Three-index conditions on a few orbitals: dialane (Al₂H₆), (8e, 8o)

The model geometry is D2h, with these bond lengths in Å: Al1–H1, Al1–H2, Al2–H1, Al2–H2 1.74; Al1–H3, Al1–H4, Al2–H5, Al2–H6 1.58. Angles: Al2–H1–Al1 97°, H3–Al1–H1 109°. Dihedrals: Al2–H1–Al1–H2 0°, H3–Al1–H1–Al2 about 108°. H is the Coulomb Hamiltonian of 8 electrons in the 8 natural orbitals of a ¹Ag CASSCF/cc-pVDZ solution, with 12 inner orbitals (3 ag, 2 b₂g, 1 b₃g, 3 b₁u, 1 b₂u, 2 b₃u) kept full. This finite model is defined by its integrals in double precision, and its lower bounds say nothing about the continuum.

Orbitals (D2h labels; main atomic weights; outer means beyond the valence shells):
1 (ag): σ(Al–H); H3/H4/H5/H6 1s 57%, Al 3s 35%
2 (b₁u): σ(Al–H); H3/H4/H5/H6 1s 51%, Al 3s 36%
3 (ag): σ(Al–H); H1/H2 1s 48%, Al 3p 33%
4 (b₂u): σ(Al–H); H1/H2 1s 67%, Al 3p 31%
5 (ag): σ*(Al–H); H1/H2 1s 49%, Al 3p 23%
6 (b₃g): partly outer Al p
7 (b₁u): σ*(Al–H); Al 3s 40%, Al 3p 24%, non-valence 29%
8 (b₂u): σ*(Al–H); Al 3p 53%, H1/H2 1s 29%, non-valence 18%

The determinant Φ with occupations |22220000⟩ lies at −487.3049 hartree. E is H's lowest singlet eigenvalue, in millihartree (mEh) from there, and −E will be called the correlation energy. On which orbitals must T1 and T2′ be imposed to mend the DQG lower bound?

Energy bounds are rounded outwards (lower ones down, upper ones up). The gaps and percentages that follow come from the printed numbers.

⟨H⟩ is linear in the one- and two-electron density matrices (the moments), so its minimum under conditions that every state obeys is a lower bound, here certified in interval arithmetic. The minimizing moments are called the optimum. With annihilators a, occupations n = a†a and their total N, ⟨B†B⟩ ≥ 0 for any linear combination B of monomials aa (D), a†a† (Q) or a†a (G). For aaa (T1) or a†aa (T2), the three-electron terms cancel in ⟨B†B + BB†⟩ ≥ 0. T2′ is ⟨B†B + CC†⟩ ≥ 0, where C is of type a†aa and B adds single annihilators to it. The moments are spin-invariant, and obey the sum rules ⟨X(N − 8)⟩ = ⟨XS_z⟩ = 0 for X = 1 or a†a.

Full CI (468 ¹Ag functions) gives a state Ψ with the leading weights |22220000⟩ 0.971, |22110110⟩ 0.0064, |22111001⟩ 0.0062, |22202000⟩ 0.0038, |22200200⟩ 0.0026, |22022000⟩ 0.0022 and occupations 2.000, 1.999, 1.976, 1.967, 0.019, 0.014, 0.014, 0.012. Ψ proves E ≤ −42.5378 and is numerically exact, so a lower bound's gap to that is its own slack. DQG gives E ≥ −45.64 in 0.3 s, a gap of 3.1022 mEh, or 7.3% of the correlation energy.

Restricted to k orbitals, T1 and T2′ are matrices with one row for each operator, or k(2k² − k + 1) spin-adapted rows. The DQG optimum, with (uncertified) occupations 1.998, 1.997, 1.974, 1.968, 0.019, 0.016, 0.015, 0.013, violates them by over 10⁻⁵ on 3 of the 28 pairs, 20 of the 56 triples and 55 of the 70 quadruples of orbitals. An eigenvalue is the least value of a condition's mean square over B with coefficients of norm 1. Each line below adds the conditions on one of the most violated sets to DQG, or on all sets of a size at once, as separate matrices.
orbitals | rows | lowest eigenvalue | E ≥ | DQG gap closed
{3,5} | 14 | −0.0020 | −45.57 | 2.3%
{3,4} | 14 | −0.00040 | −45.62 | 0.6%
{3,5,8} | 48 | −0.0023 | −45.43 | 6.8%
{3,4,5} | 48 | −0.0022 | −45.49 | 4.8%
{3,5,7} | 48 | −0.0020 | −45.56 | 2.6%
{3,4,5,8} | 116 | −0.0027 | −45.27 | 12%
{3,5,7,8} | 116 | −0.0023 | −45.40 | 7.7%
{3,4,5,7} | 116 | −0.0023 | −45.37 | 8.7%
{3,5,6,8} | 116 | −0.0023 | −45.39 | 8.1%
all pairs | 392 | – | −45.54 | 3.2%
all triples | 2688 | – | −45.29 | 11%
all quadruples | 8120 | – | −44.93 | 23%

Now grow the best of those quadruples, 3, 4 [σ(Al–H)] and 5, 8 [σ*(Al–H)], by adding each time the orbital that exposes the lowest eigenvalue. The DQG optimum violates T2′ on the set. Take B₁ = a†₅↓a₅↑a₄↑ and B₂ = a†₃↓a₄↑a₃↑ (braces are anticommutators).
rounded mean of | Ψ | DQG
{B₁†, B₁} = n₄↑n₅↑(1−n₅↓) + (1−n₄↑)(1−n₅↑)n₅↓ = n₅↓ + n₄↑n₅↑ − n₄↑n₅↓ − n₅↑n₅↓ | 0.0027 | 0.0003
{B₂†, B₂} = n₃↑(1−n₃↓)n₄↑ + (1−n₃↑)n₃↓(1−n₄↑) | 0.0005 | −0.0004
{B₁†, B₂} = −[n₄↑ + (1−n₄↑)]a†₃↓a†₅↑a₅↓a₃↑ = −a†₃↓a†₅↑a₅↓a₃↑ | −0.0004 | −0.0014
The last column's −0.0004 for B₂ is already impossible, and the cross term makes it worse. For B = B₁ + B₂, ⟨B†B + BB†⟩ = 0.0003 − 0.0004 − 2×0.0014 = −0.0029, against 0.0024 in Ψ. With 116 rows on {3,4,5,8} (0.5 s), E ≥ −45.27: 12% of the DQG gap is closed.

Adding orbital 1, 2, 6 or 7 would expose an eigenvalue of −0.00056, −0.00062, −0.00094 or −0.0012, so 7 [σ*(Al–H)] is next. The previous optimum violates T1 on the enlarged set. Take B₁ = a₈↓a₈↑a₇↑, B₂ = a₇↑a₅↓a₅↑ and B₃ = a₇↑a₃↓a₃↑.
rounded mean of | Ψ | optimum
{B₁†, B₁} = n₇↑n₈↑n₈↓ + (1−n₇↑)(1−n₈↑)(1−n₈↓) = 1 − n₇↑ − n₈↑ − n₈↓ + n₇↑n₈↑ + n₇↑n₈↓ + n₈↑n₈↓ | 0.9840 | 0.9856
{B₂†, B₂} = n₅↑n₅↓n₇↑ + (1−n₅↑)(1−n₅↓)(1−n₇↑) | 0.9805 | 0.9820
{B₃†, B₃} = n₃↑n₃↓n₇↑ + (1−n₃↑)(1−n₃↓)(1−n₇↑) | 0.0053 | 0.0030
{B₁†, B₂} = [n₇↑ + (1−n₇↑)]a†₈↑a†₈↓a₅↓a₅↑ = a†₈↑a†₈↓a₅↓a₅↑ | 0.0038 | 0.0042
{B₁†, B₃} = [n₇↑ + (1−n₇↑)]a†₈↑a†₈↓a₃↓a₃↑ = a†₈↑a†₈↓a₃↓a₃↑ | −0.0260 | −0.0283
{B₂†, B₃} = [n₇↑ + (1−n₇↑)]a†₅↑a†₅↓a₃↓a₃↑ = a†₅↑a†₅↓a₃↓a₃↑ | −0.0471 | −0.0540
For B = B₁ + 2B₂ + 29B₃, the last column gives ⟨B†B + BB†⟩ = 0.9856 + 4×0.9820 + 841×0.0030 + 4×0.0042 − 58×0.0283 − 116×0.0540 = −0.4520, against 2.4069 in Ψ.
The previous optimum violates T2′ on the enlarged set. Take B₁ = a†₃↓a₇↑a₄↑ and B₂ = a†₄↓a₇↑a₃↑.
rounded mean of | Ψ | optimum
{B₁†, B₁} = (1−n₃↓)n₄↑n₇↑ + n₃↓(1−n₄↑)(1−n₇↑) = n₃↓ − n₃↓n₄↑ − n₃↓n₇↑ + n₄↑n₇↑ | 0.0102 | 0.0111
{B₂†, B₂} = n₃↑(1−n₄↓)n₇↑ + (1−n₃↑)n₄↓(1−n₇↑) | 0.0051 | 0.0016
{B₁†, B₂} = −[n₇↑ + (1−n₇↑)]a†₄↑a†₄↓a₃↓a₃↑ = −a†₄↑a†₄↓a₃↓a₃↑ | −0.0069 | −0.0056
In the last column the cross term's size exceeds the Cauchy–Schwarz limit √(0.0111×0.0016) = 0.0042. For B = B₁ + 2B₂, ⟨B†B + BB†⟩ = 0.0111 + 4×0.0016 − 4×0.0056 = −0.0049, against 0.0030 in Ψ. With 230 rows on {3,4,5,7,8} (0.6 s), E ≥ −45.08: 18% of the DQG gap is closed.

Adding orbital 1, 2 or 6 would expose an eigenvalue of −0.00087, −0.0011 or −0.0013, so 6 [partly outer Al p] is next. The previous optimum violates T1 on the enlarged set. Take B₁ = a₈↑a₇↑a₄↑, B₂ = a₈↑a₆↑a₃↑, B₃ = a₆↑a₅↑a₄↑ and B₄ = a₇↑a₅↑a₃↑.
rounded mean of | Ψ | optimum
{B₁†, B₁} = n₄↑n₇↑n₈↑ + (1−n₄↑)(1−n₇↑)(1−n₈↑) = 1 − n₄↑ − n₇↑ − n₈↑ + n₄↑n₇↑ + n₄↑n₈↑ + n₇↑n₈↑ | 0.01033 | 0.01012
{B₂†, B₂} = n₃↑n₆↑n₈↑ + (1−n₃↑)(1−n₆↑)(1−n₈↑) | 0.00739 | 0.00728
{B₃†, B₃} = n₄↑n₅↑n₆↑ + (1−n₄↑)(1−n₅↑)(1−n₆↑) | 0.00572 | 0.00474
{B₄†, B₄} = n₃↑n₅↑n₇↑ + (1−n₃↑)(1−n₅↑)(1−n₇↑) | 0.00433 | 0.00302
{B₁†, B₂} = [n₈↑ + (1−n₈↑)]a†₄↑a†₇↑a₆↑a₃↑ = a†₄↑a†₇↑a₆↑a₃↑ | 0.00421 | 0.00443
{B₁†, B₃} = [n₄↑ + (1−n₄↑)]a†₇↑a†₈↑a₆↑a₅↑ = a†₇↑a†₈↑a₆↑a₅↑ | 0.00006 | 0.00050
{B₁†, B₄} = −[n₇↑ + (1−n₇↑)]a†₄↑a†₈↑a₅↑a₃↑ = −a†₄↑a†₈↑a₅↑a₃↑ | 0.00374 | 0.00337
{B₂†, B₃} = −[n₆↑ + (1−n₆↑)]a†₃↑a†₈↑a₅↑a₄↑ = −a†₃↑a†₈↑a₅↑a₄↑ | 0.00325 | 0.00307
{B₂†, B₄} = [n₃↑ + (1−n₃↑)]a†₆↑a†₈↑a₇↑a₅↑ = a†₆↑a†₈↑a₇↑a₅↑ | 0.00000 | −0.00068
{B₃†, B₄} = [n₅↑ + (1−n₅↑)]a†₄↑a†₆↑a₇↑a₃↑ = a†₄↑a†₆↑a₇↑a₃↑ | 0.00222 | 0.00162
For B = B₁ − B₂ + B₃ − 2B₄, the last column gives ⟨B†B + BB†⟩ = 0.01012 + 0.00728 + 0.00474 + 4×0.00302 − 2×0.00443 + 2×0.00050 − 4×0.00337 − 2×0.00307 − 4×0.00068 − 4×0.00162 = −0.00246, against 0.00212 in Ψ.
The previous optimum violates T2′ on the enlarged set. Take B₁ = a†₇↓a₆↑a₃↑, B₂ = a†₇↓a₇↑a₄↑ and B₃ = a†₃↓a₄↑a₃↑.
rounded mean of | Ψ | optimum
{B₁†, B₁} = n₃↑n₆↑(1−n₇↓) + (1−n₃↑)(1−n₆↑)n₇↓ = n₇↓ + n₃↑n₆↑ − n₃↑n₇↓ − n₆↑n₇↓ | 0.00475 | 0.00584
{B₂†, B₂} = n₄↑n₇↑(1−n₇↓) + (1−n₄↑)(1−n₇↑)n₇↓ | 0.00405 | 0.00347
{B₃†, B₃} = n₃↑(1−n₃↓)n₄↑ + (1−n₃↑)n₃↓(1−n₄↑) | 0.00047 | 0.00026
{B₁†, B₂} = [(1−n₇↓) + n₇↓]a†₃↑a†₆↑a₇↑a₄↑ = a†₃↑a†₆↑a₇↑a₄↑ | 0.00421 | 0.00443
{B₁†, B₃} = [n₃↑ + (1−n₃↑)]a†₃↓a†₆↑a₇↓a₄↑ = a†₃↓a†₆↑a₇↓a₄↑ | 0.00111 | 0.00134
{B₂†, B₃} = −[n₄↑ + (1−n₄↑)]a†₃↓a†₇↑a₇↓a₃↑ = −a†₃↓a†₇↑a₇↓a₃↑ | 0.00105 | 0.00059
For B = B₁ − B₂ − B₃, the last column gives ⟨B†B + BB†⟩ = 0.00584 + 0.00347 + 0.00026 − 2×0.00443 − 2×0.00134 + 2×0.00059 = −0.00079, against 0.00073 in Ψ. With 402 rows on {3,4,5,6,7,8} (0.9 s), E ≥ −44.126: 49% of the DQG gap is closed.

Adding orbital 1 or 2 would expose an eigenvalue of −0.00096 or −0.0011, so 2 [σ(Al–H)] is next. The previous optimum violates T1 on the enlarged set. Take B₁ = a₇↑a₆↑a₃↓ and B₂ = a₈↓a₇↑a₂↑.
rounded mean of | Ψ | optimum
{B₁†, B₁} = n₃↓n₆↑n₇↑ + (1−n₃↓)(1−n₆↑)(1−n₇↑) = 1 − n₃↓ − n₆↑ − n₇↑ + n₃↓n₆↑ + n₃↓n₇↑ + n₆↑n₇↑ | 0.00642 | 0.00618
{B₂†, B₂} = n₂↑n₇↑n₈↓ + (1−n₂↑)(1−n₇↑)(1−n₈↓) | 0.00037 | 0.00002
{B₁†, B₂} = −[n₇↑ + (1−n₇↑)]a†₃↓a†₆↑a₈↓a₂↑ = −a†₃↓a†₆↑a₈↓a₂↑ | 0.00067 | 0.00096
In the last column the cross term's size exceeds the Cauchy–Schwarz limit √(0.00618×0.00002) = 0.00035. For B = B₁ − 5B₂, ⟨B†B + BB†⟩ = 0.00618 + 25×0.00002 − 10×0.00096 = −0.00292, against 0.00897 in Ψ.
The previous optimum violates T2′ on the enlarged set. Take B₁ = a†₃↓a₆↑a₃↑, B₂ = a†₄↓a₆↑a₄↑ and B₃ = a†₂↓a₆↑a₂↑.
rounded mean of | Ψ | optimum
{B₁†, B₁} = n₃↑(1−n₃↓)n₆↑ + (1−n₃↑)n₃↓(1−n₆↑) = n₃↓ − n₃↑n₃↓ + n₃↑n₆↑ − n₃↓n₆↑ | 0.007119 | 0.006618
{B₂†, B₂} = n₄↑(1−n₄↓)n₆↑ + (1−n₄↑)n₄↓(1−n₆↑) | 0.005619 | 0.005205
{B₃†, B₃} = n₂↑(1−n₂↓)n₆↑ + (1−n₂↑)n₂↓(1−n₆↑) | 0.000255 | 0.000083
{B₁†, B₂} = [n₆↑ + (1−n₆↑)]a†₃↑a†₄↓a₄↑a₃↓ = a†₃↑a†₄↓a₄↑a₃↓ | −0.005961 | −0.005521
{B₁†, B₃} = [n₆↑ + (1−n₆↑)]a†₂↓a†₃↑a₃↓a₂↑ = a†₂↓a†₃↑a₃↓a₂↑ | 0.000026 | 0.000169
{B₂†, B₃} = [n₆↑ + (1−n₆↑)]a†₂↓a†₄↑a₄↓a₂↑ = a†₂↓a†₄↑a₄↓a₂↑ | 0.000072 | 0.000168
For B = B₁ + B₂ − 2B₃, the last column gives ⟨B†B + BB†⟩ = 0.006618 + 0.005205 + 4×0.000083 − 2×0.005521 − 4×0.000169 − 4×0.000168 = −0.000235, against 0.001444 in Ψ. With 644 rows on {2,3,4,5,6,7,8} (1.7 s), E ≥ −43.446: 71% of the DQG gap is closed.

Orbital 1 [σ(Al–H)] comes last. With 968 rows on {1,2,3,4,5,6,7,8} (3.9 s), E ≥ −42.5732: 99% of the DQG gap is closed, and 0.0354 mEh (0.083% of the correlation energy) is left.

Leaving one orbital out loses part of the full gain, from DQG to T1 and T2′ on all orbitals:
orbital | occupation in Ψ | E ≥ | share of the full gain lost
1 [σ(Al–H)] | 2.000 | −43.446 | 28%
2 [σ(Al–H)] | 1.999 | −43.619 | 34%
3 [σ(Al–H)] | 1.976 | −44.234 | 54%
4 [σ(Al–H)] | 1.967 | −44.307 | 57%
5 [σ*(Al–H)] | 0.019 | −44.133 | 51%
6 [partly outer Al p] | 0.014 | −44.190 | 53%
7 [σ*(Al–H)] | 0.014 | −44.134 | 51%
8 [σ*(Al–H)] | 0.012 | −44.314 | 57%

So 7 of the 8 orbitals, with 67% of the rows, bring 72% of what all 8 gain.